Stark shift of dimethylgermane at 300 kV/cm

Treat dimethylgermane (SMILES [CH3][GeH2][CH3]) as a rigid rotor with principal axes a, b and c, ignoring nuclear spin. Its calculated dipole (B3LYP/def2-SVPD) is 0.67 D along the b axis. With no angular momentum about the field, a state is a function of the field's direction n = (x, y, z) in the frame (a, b, c). In GHz, with its rounded rotational constants, a coupling of 0.5034 per D·kV/cm and L = −i n×∇ on the unit sphere,

H = 12.4 L_x² + 5.41 L_y² + 4.16 L_z² − 101y.

Bound its lowest eigenvalue E, and how well 300 kV/cm orients the dipole. All claims are about this model, not about experiment.

Bounds, including derived ones and any figure marked "at least", are rounded outwards (lower ones down, upper ones up). Gaps and percentages come from the printed bounds.

The field term alone gives E ≥ −101. To use the kinetic energy, take Barta's bound E ≥ min Hψ/ψ with ψ = exp(k·n). The linear part of this local energy is (16.56k_y − 101)y, when k_x = k_z = 0, and the rest is −12.4(n×k)_x² − 5.41(n×k)_y² − 4.16(n×k)_z². Cancelling the linear part, with k ≈ (0, 6.1, 0), proves E ≥ −462, worse than before. The better choice k = (0, 1.8, 0) has

Hψ/ψ ≈ −71.192y − 13.478x² − 40.176z².

Add 40.18(x² + y² + z² − 1), which is zero, and complete the squares:

26.7x² + 40.18(y − 0.8859)² + 0.004z² − 71.715.

Done in exact fractions, this gives E ≥ −71.72.

From above, k = (0, 2.5, 0) has |⟨n⟩| = coth 2|k| − 1/(2|k|) = 0.800091, with |k| = 2.50000, and energy (0.800091/2.50000)(8.28·2.5² − 101·2.5). Hence E ≤ −64.24.

For a convergent ladder, keep the spherical harmonics up to J, and within the rest replace the field term by its minimum, −101. That lowers H and leaves only shell J + 1 coupled; higher shells lie above 4.16(J + 2)(J + 3) − 101. At J = 0 the coupled levels solve E = −101²/[3(−84.4 − E)], the rest of shell 1 lies at −91.4 and −83.2, and the bound is the least of all these.

J | lower | Ritz (upper) | gap/|E| | time
0 | −115 | 0 | 177% | 4 ms
1 | −95 | −50 | 69% | 4 ms
2 | −74 | −62 | 18% | 5 ms
3 | −65.50 | −64.71 | 1.2% | 5 ms
4 | −65.020 | −64.980 | 0.062% | 6 ms
5 | −65.0016 | −65.0001 | 0.0023% | 7 ms
6 | −65.001009 | −65.000974 | 5.4×10⁻⁵% | 10 ms
7 | −65.000999 | −65.000998 | 1.5×10⁻⁶% | 10 ms

So the exponentials miss E by 10% from below and 1.2% from above, and the ladder passes them at J = 3 and J = 3. Second-order perturbation theory, −(101²/16.56)/3 = −205, is too low by at least 130. Harmonic libration about the field, with quanta 28.99 and 50.05, gives half their sum less 101, or −61.48, too high by at least 3.5.

E is concave in the field, and its slope against the relative field is −101⟨cos⟩, for the angle between dipole and field. At 297 and 303 kV/cm it is at least −64.1904 and −65.8127, against at most −65.0009 midway. So (−64.1904 + 65.0009)/0.01 ≤ 101⟨cos⟩ ≤ (−65.0009 + 65.8127)/0.01, and for dimethylgermane ⟨cos⟩ lies in [0.8024, 0.8038]. The next eigenvalue of this H, 9.57 above E without a field, lies in [−36.50333, −36.50330] by the last row's matrices, which is 28.4976 to 28.4977 above it.

Gaps and ratios use the printed bounds unless stated. Intermediate decimals and uncertified values are each rounded from full precision. The comparisons with E use the table's best bounds, which are tighter than the worked exponentials'.